Quantum bond vibrations in a C₁₂H₈ skeleton with one four-membered ring and two five-membered rings

In a Su–Schrieffer–Heeger model without Coulomb terms, 12 π electrons in all, each of spin ½, move on 12 carbon atoms, bonded along 1–2–3–4–5–6–2, 4–8–9–10–11–7–8, 5–7, 10–12. The one-electron matrix h has −t on each of the 14 bonds, and each t is the coordinate of its own untruncated oscillator, with the potential (t − 1)²/κ and the quantum ω. In units of an unstrained bond's hopping, κ = 0.4 and ω = 0.1. Enclose the ground energy E, counted from the free oscillators' zero-point energy.

Bounds are rounded outwards (lower ones down, upper ones up), and both terms of a bond's energy are rounded so as to lower it. The tables' gaps come from the printed numbers.

At t = 1, det(x + h) = (x − 1)(x + 1)(x² + 2x − 1)(x⁴ − 4x² + 1)(x⁴ − 2x³ − 4x² + 6x + 1). The occupied Hückel levels are −2.593, −1.932, −1.386, −1.000, −0.518, −0.414, which before rounding give −15.684. A Lewis structure that doubles 1–2, 3–4, 5–6, 7–11, 8–9, 10–12, at t = 1.4, gives E ≤ −6·2.4 = −14.4.

At any geometry the electrons' energy is at least −tr|X|, with X = h − μ, and tr|X| ≤ tr(A + XA⁻¹X)/2 for every matrix A > 0. That is quadratic in the t's, so H lies above a set of softened harmonic oscillators. For μ = 0 and a diagonal A, each atom adds −A/2. A bond gains −ct², with c the mean of 1/A on its two atoms, and its ground energy is −c/(1 − κc) + (ω/2)(√(1 − κc) − 1).
A = 1.9, as in McClelland's bound, gives E ≥ −12·0.95 − 14(0.6667 + 0.0056) = −20.8122. Better, take A = 1.3 on the two atoms with one bond, 1.8 on the four atoms with two bonds and 2.2 on the six atoms with three bonds:
two bonds of type 1–3: c = 175/286, 1 − κc = 108/143, energy −0.8102 − 0.0066
eight bonds of type 2–3: c = 50/99, 1 − κc = 79/99, energy −0.633 − 0.0054
four bonds of type 3–3: c = 5/11, 1 − κc = 9/11, energy −0.5556 − 0.0048
So E ≥ −(2·1.3 + 4·1.8 + 6·2.2)/2 − 2·0.8168 − 8·0.6384 − 4·0.5604 = −20.4824.

From above, relaxing the bonds to t = 1 + κp, with p the bond order, moves the levels to −3.12, −2.38, −1.66, −1.32, −0.73, −0.60, at an elastic cost of 1.982. From the unrounded levels, that determinant gives E ≤ −17.632, and mixing in states with one phonon and one electron–hole pair gives E ≤ −17.662 (30 ms). The unrounded levels' HOMO–LUMO gap goes from 0.567 to 0.860. The tables give upper minus lower bound relative to the upper bound's gain over Hückel, here 1.978. The choice A = |X|, with μ at the Fermi level, makes the inequality exact at one geometry. At the relaxed one its diagonal is 1.10, 2.02, 1.51, 1.84, 1.84, 1.51, 1.84, 1.84, 1.51, 2.02, 1.51, 1.10. The first two rows are worked above, and each later bound is a separate certificate with a full matrix A.
A | E ≥ | gap
a number | −20.8122 | 159%
by number of bonds | −20.4824 | 143%
|X| with every t ≈ 1.22 | −17.944 | 14%
|X| at the relaxed geometry | −17.774 | 5.7%
optimized (40 ms) | −17.770 | 5.5%

At the relaxed geometry the comparison potential touches the true one and is convex, so for classical nuclei that geometry is the global minimum (to 10⁻⁶ in energy). The optimized A leaves frequencies of 0.71, 0.71, 0.75, 0.76, 0.77, 0.77, 0.79, 0.81, 0.82, 0.86, 0.86, 0.89, 0.90, 0.91 times ω. Against the determinant it loses 0.138, 1.5% of that in the potential's minimum and 98.5% in zero-point energy, while the phonon admixture gains 0.030. Uncertified:
bonds | Hückel p | relaxed t | mean t in the lower bound
1–2, 10–12 | 0.76 | 1.32 | 1.32
2–3, 2–6, 9–10, 10–11 | 0.45 | 1.17 | 1.17
3–4, 5–6, 7–11, 8–9 | 0.75 | 1.32 | 1.31
4–5, 4–8, 5–7, 7–8 | 0.38 | 1.14 | 1.14

one change | range of relaxed t | E ≥, relaxed A | E ≥, optimized A | E ≤ | gap
ω = 0.03 | as above | −17.675 | −17.675 | −17.641 | 1.7%
ω = 0.3 | as above | −18.057 | −18.033 | −17.715 | 16%
ω = 0.5 | as above | −18.340 | −18.283 | −17.760 | 25%
ω = 1 | as above | −19.046 | −18.868 | −17.849 | 47%
κ = 0.1 | 1.04 to 1.08 | −16.206 | −16.205 | −16.174 | 6.3%
κ = 0.2 | 1.07 to 1.16 | −16.728 | −16.726 | −16.667 | 6.0%
κ = 0.3 | 1.11 to 1.24 | −17.251 | −17.248 | −17.163 | 5.7%
κ = 1.2 | 1.36 to 2.05 | −22.028 | −22.019 | −21.785 | 3.8%
κ = 1.5 | 1.42 to 2.35 | −23.658 | −23.649 | −23.385 | 3.4%